Band minimum with Rashba spin–orbit coupling and a Zeeman term, in a hexagonal lattice with plane group p3

A spin-½ particle in the infinite plane has H = p² + 1.5 p₁σy − 1.5 p₂σx + 0.4 σz + V, where p₁ and p₂ are the components of −i∇ along ∇x and across it (on the side of ∇y), and

V = −0.1 C₁ − 0.1 C₂ − 0.1 C₃ − 0.1 C₄
C₁ = cos x + cos y + cos(x − y)
C₂ = sin x − sin y − sin(x − y)
C₃ = sin(2x − y) − sin(x − 2y) − sin(x + y)
C₄ = sin 2x − sin 2y − sin(2x − 2y)

The coordinates are the phases bᵢ·r of the cell's reciprocal basis, so ∇² = ∂x² + ∂x∂y + ∂y², with energies in units of ħ²b₁²/2m. Reciprocal vectors G = (h, j) have integer entries, and |G|² = h² + hj + j². Bound its least energy E₁ over all Bloch vectors.

Bounds are rounded outwards (lower ones down, upper ones up), and squared distances are rounded up. Percentages come from the printed numbers.

Term by term V ≥ −(0.1×3 + 0.1×3 + 0.1×3 + 0.1×3) = −1.2, and subdividing the cell proves V ≥ v = −0.475. First bound E₀, the least energy of p² + V, whose eigenfunction is positive and so fully symmetric.

function | t = p² | mean square
f₁ = 1 | 0 | 1
f₂ = cos x + cos y + cos(x − y) | 1 | 3/2
f₃ = sin x − sin y − sin(x − y) | 1 | 3/2
f₄ = cos(2x − y) + cos(x − 2y) + cos(x + y) | 3 | 3/2
f₅ = sin(2x − y) − sin(x − 2y) − sin(x + y) | 3 | 3/2
f₆ = cos 2x + cos 2y + cos(2x − 2y) | 4 | 3/2
f₇ = sin 2x − sin 2y − sin(2x − 2y) | 4 | 3/2
f₈ = sin(3x − y) − sin(2x − 3y) − sin(x + 2y) | 7 | 3/2
f₉ = sin(3x − 2y) − sin(2x + y) − sin(x − 3y) | 7 | 3/2
f₁₀ = sin 3x − sin 3y − sin(3x − 3y) | 9 | 3/2

C₁f₁ = f₂
C₂f₁ = f₃
C₃f₁ = f₅
C₄f₁ = f₇
Vf₁ = −0.1 f₂ − 0.1 f₃ − 0.1 f₅ − 0.1 f₇
C₁f₂ = (3/2) f₁ + f₂ + f₄ + (1/2) f₆
C₂f₂ = −f₃ + (1/2) f₇
C₃f₂ = (1/2) f₈ + (1/2) f₉
C₄f₂ = (1/2) f₃ + (1/2) f₈ − (1/2) f₉ + (1/2) f₁₀
Vf₂ = −0.15 f₁ − 0.1 f₂ + 0.05 f₃ − 0.1 f₄ − 0.05 f₆ − 0.05 f₇ − 0.1 f₈ − 0.05 f₁₀

Orthogonal to f₁ and f₂, p² + V ≥ t + v ≥ 1 − 0.475 = 0.525. So E = −0.05 is a lower bound if the Schur complement of p² + V − E on f₁ and f₂ is nonnegative. Each other function lowers that by at most the product of its couplings over t + v − E, which leaves [[a, b], [b, c]], with
a = 0.05 − 0.015/0.575 − 0.015/2.575 − 0.015/3.575 ≥ 0.0138
c = 1.425 − 0.00375/0.575 − 0.015/2.575 − 0.0075/3.575 − 0.015/6.575 − 0.00375/8.575 ≥ 1.4078
|b| = |−0.15 + 0.0075/0.575 − 0.0075/3.575| ≤ 0.1391
As a > 0 and ac ≥ b², E₀ ≥ −0.05. From above, f₁ + u f₂ has energy (−0.3 u + 1.35 u²)/(1 + 1.5 u²), and u = 0.11 gives E₀ ≤ −0.016. More functions give −0.0374 ≤ E₀ ≤ −0.0373.

Without V the least energy is min [p² − √(2.25 p² + 0.16)] = −2281/3600, so E₁ ≥ −1.109. Multiplying the minimizing spinor plane wave by that eigenfunction gives E₁ ≤ E₀ − 2281/3600 ≤ −0.670. Completing squares, H = (p₁ + 0.75σy)² + (p₂ − 0.75σx)² − 1.125 + 0.4σz + V. A gauge field, even a matrix one, can't bring the kinetic energy below that of the spinor's modulus, so this diamagnetic inequality gives E₁ ≥ E₀ − 1.125 − 0.4 ≥ −1.563. Or give a share s of p² to the spin terms and the rest to V, and add the two parts' least energies. These rows include the best of s = 0.1, 0.2, …, 0.9:

s | spin part ≥ | lattice part ≥ | E₁ ≥
0.7 | −0.854 | −0.106 | −0.960
0.9 | −0.689 | −0.197 | −0.886

V's symmetries, with the spin turned to match, leave 1/3 of the zone, a polygon with corners Γ = (0, 0), M′ = (1/2, −1/2), M = (0, 1/2), K′ = (2/3, −1/3) and K = (1/3, 1/3). Keep 74 spinor waves, and use H ≥ p² − 1.5 |p| − 0.875 on the rest, with |p| ≥ |G| − max |k|, in a Schur complement at energy 0.4, to get a lower matrix. Cut the domain into cells, and let μ be the lower matrix's least eigenvalue at k, which is at most the lowest band there. For any point c, μ − |k − c|² is concave in k, so its least value at the corners bounds the whole cell. With rounded entries, eight triangles give E₁ ≥ −0.804:

corners | μ there | c | squared distance to c | least difference
Γ, M, K | −0.700, −0.738, −0.733 | (0.16, 0.21) | 0.104, 0.064, 0.067 | −0.804
Γ, (1/3, −1/6), (1/6, 1/6) | −0.700, −0.746, −0.743 | (0.25, −0.01) | 0.061, 0.019, 0.024 | −0.767
Γ, M′, (1/3, −1/6) | −0.700, −0.738, −0.746 | (0.29, −0.29) | 0.085, 0.045, 0.023 | −0.785
(1/6, 1/6), (1/3, −1/6), K | −0.743, −0.746, −0.733 | (0.33, 0.07) | 0.021, 0.056, 0.071 | −0.804
(1/3, −1/6), M′, K′ | −0.746, −0.738, −0.747 | (0.5, −0.32) | 0.026, 0.033, 0.026 | −0.773
(1/3, −1/6), (1/2, 0), (1/3, 1/12) | −0.746, −0.738, −0.742 | (0.4, −0.08) | 0.018, 0.025, 0.021 | −0.764
(1/3, −1/6), K′, (1/2, 0) | −0.746, −0.747, −0.738 | (0.5, −0.18) | 0.026, 0.026, 0.033 | −0.773
(1/3, 1/12), (1/2, 0), K | −0.742, −0.738, −0.733 | (0.4, 0.16) | 0.016, 0.020, 0.023 | −0.758

Ritz's value at (7/16, −3/16), found by the bisection below, gives E₁ ≤ −0.74772. The slack is the distance to the best upper bound, as a share of E₀ − E₁ ≈ 0.710. Now bisect the worst cell repeatedly, each half keeping its parent's bound if that is better. Here the corner values and distances aren't rounded.

method | E₁ ≥ | slack | time
diamagnetic | −1.563 | 115% | –
sharing, s = 0.9 | −0.886 | 19% | –
three triangles | −0.840 | 13% | 10 ms
eight triangles | −0.802 | 7.6% | 38 ms
30 triangles | −0.759 | 1.6% | 0.2 s
120 triangles | −0.74820 | 0.068% | 0.8 s

So −0.74820 ≤ E₁ ≤ −0.74772. At Γ the band is at least −0.700, so the minimum isn't there. The spin terms gain between 1.12 and 1.13 times what they do without V. At other couplings:

spin–orbit terms times | E₀ − E₁ | without V | a near-best k
0.5 | [0.412, 0.413] | 0.400 | (0, 0)
1 | [0.710, 0.711] | 0.634 | (0.44, −0.19)
1.5 | [1.409, 1.411] | 1.297 | (0.16, −0.13)